Ground-state bootstrap of three planar rotors with ferromagnetic coupling

The angles φⱼ have period 2π, and nⱼ = −i ∂/∂φⱼ has no cut-off. H = n₁² + n₂² + 0.5n₃² + V, with
  V = cos 2φ₁ − 3 cos(φ₁ − φ₃) − 3 cos(φ₁ − φ₂) − cos 2φ₂ − 3 cos(φ₂ − φ₃) − 6 cos 2φ₃.
Bound the ground energy E₀ on both sides.

Bounds are rounded outwards (lower ones down, upper ones up). Gaps and growth factors come from the printed numbers.

The ground state is invariant under (φ₁, φ₂, φ₃) → (−φ₁, −φ₂, −φ₃) and (φ₁, φ₂, φ₃) → (φ₁ + π, φ₂ + π, φ₃ + π). For an angle θ, write i[H, θ] = 2κm with [θ, m] = i, and V′ = i[m, V]. The stationarity of m sin tθ is the recursion 2κt⟨m cos tθ m⟩ = ⟨V′ sin tθ⟩ − ½κt³⟨cos tθ⟩. For instance, at t = 1:
  θ = 2φ₁: κ = 4, m = 0.5n₁, V′ = −sin 2φ₁ + 1.5 sin(φ₁ − φ₃) + 1.5 sin(φ₁ − φ₂)
    ⟨m cos θ m⟩ = (−2 − 8⟨cos 2φ₁⟩ + 3⟨cos(φ₁ + φ₂)⟩ + 3⟨cos(φ₁ + φ₃)⟩ + 2⟨cos 4φ₁⟩ − 3⟨cos(3φ₁ − φ₃)⟩ − 3⟨cos(3φ₁ − φ₂)⟩)/32
  θ = φ₁ − φ₃: κ = 1.5, m = (2n₁ − n₃)/3, V′ = (−4 sin 2φ₁ + 9 sin(φ₁ − φ₃) + 6 sin(φ₁ − φ₂) + 3 sin(φ₂ − φ₃) − 12 sin 2φ₃)/3
    ⟨m cos θ m⟩ = (18 + 16⟨cos(φ₁ + φ₃)⟩ − 9⟨cos(φ₁ − φ₃)⟩ + 6⟨cos(φ₁ − φ₂)⟩ + 12⟨cos(φ₂ − φ₃)⟩ + 8⟨cos(3φ₁ − φ₃)⟩ − 18⟨cos(2φ₁ − 2φ₃)⟩ − 12⟨cos(2φ₁ − φ₂ − φ₃)⟩ − 6⟨cos(φ₁ + φ₂ − 2φ₃)⟩ − 24⟨cos(φ₁ − 3φ₃)⟩)/36

For a real periodic F, H is the local energy ε = (H exp F)/exp F plus a positive form in the operators ∂ⱼ − ∂ⱼF. Take
  F = 0.5 cos(φ₁ − φ₃) + 0.5 cos(φ₁ − φ₂) + 0.2 cos 2φ₂ + 0.4 cos(φ₂ − φ₃) + cos 2φ₃
  ∂₁F = −0.5 sin(φ₁ − φ₃) − 0.5 sin(φ₁ − φ₂)
  ∂₂F = 0.5 sin(φ₁ − φ₂) − 0.4 sin 2φ₂ − 0.4 sin(φ₂ − φ₃)
  ∂₃F = 0.5 sin(φ₁ − φ₃) + 0.4 sin(φ₂ − φ₃) − 2 sin 2φ₃
  ε = −1.6375 + cos 2φ₁ − 0.2 cos(φ₁ + φ₂) − 0.5 cos(φ₁ + φ₃) − 2.45 cos(φ₁ − φ₃) − 2.1 cos(φ₁ − φ₂) − 0.2 cos 2φ₂ − 0.56 cos(φ₂ + φ₃) − 2.65 cos(φ₂ − φ₃) − 4 cos 2φ₃ + 0.1875 cos(2φ₁ − 2φ₃) + 0.25 cos(2φ₁ − φ₂ − φ₃) + 0.25 cos(2φ₁ − 2φ₂) + 0.1 cos(φ₁ + φ₂ − 2φ₃) + 0.5 cos(φ₁ − 3φ₃) + 0.2 cos(φ₁ − 2φ₂ + φ₃) + 0.2 cos(φ₁ − 3φ₂) + 0.08 cos 4φ₂ + 0.16 cos(3φ₂ − φ₃) + 0.12 cos(2φ₂ − 2φ₃) + 0.4 cos(φ₂ − 3φ₃) + cos 4φ₃
A sum of squares proves ε ≥ −10.41, so E₀ ≥ −10.41.

At level L, an operator O combines products of up to L of V's exponentials, and of up to L − 1 with one nⱼ. Every state has ⟨O†O⟩ ≥ 0, and the ground state is stationary and has ⟨O†[H, O]⟩ ≥ 0 too. The least and greatest ⟨H⟩ that they allow bound E₀, by exactly checked semidefinite duals. The gap is from the lower bound to the best trial energy, relative to the zero-point energy, E₀ − min V ≈ 5.58.

L | operators | lower, from ⟨O†O⟩ alone | lower | upper | gap | seconds
1 | 16 | −9.86 | −9.80 | none | 0.069 | 0.1
2 | 106 | −9.430 | −9.4199 | −8.31 | 7.2×10⁻⁴ | 74

Trial states give E₀ ≤ −9.23 (a product state) and E₀ ≤ −9.4159 (all |nⱼ| ≤ 13). With constraints left out at level 2:

restriction | lower | distance from the best trial energy grows by
no product of two exponentials | −9.445 | ×7.3
no new operator uses φ₂ − φ₃ | −9.4236 | ×1.9
no new operator uses 2φ₃ | −9.446 | ×7.5

The constraints bound other means too. The last two columns are uncertified.

mean of | certified at level 2, with ⟨H⟩ ≤ the trial energy | an optimum of ⟨O†O⟩ ≥ 0 at level 1 | product state
cos(φ₁ − φ₂) | [0.7510, 0.7535] | 0.76 | 0.70
cos(φ₁ − φ₃) | [0.7699, 0.7725] | 0.77 | 0.77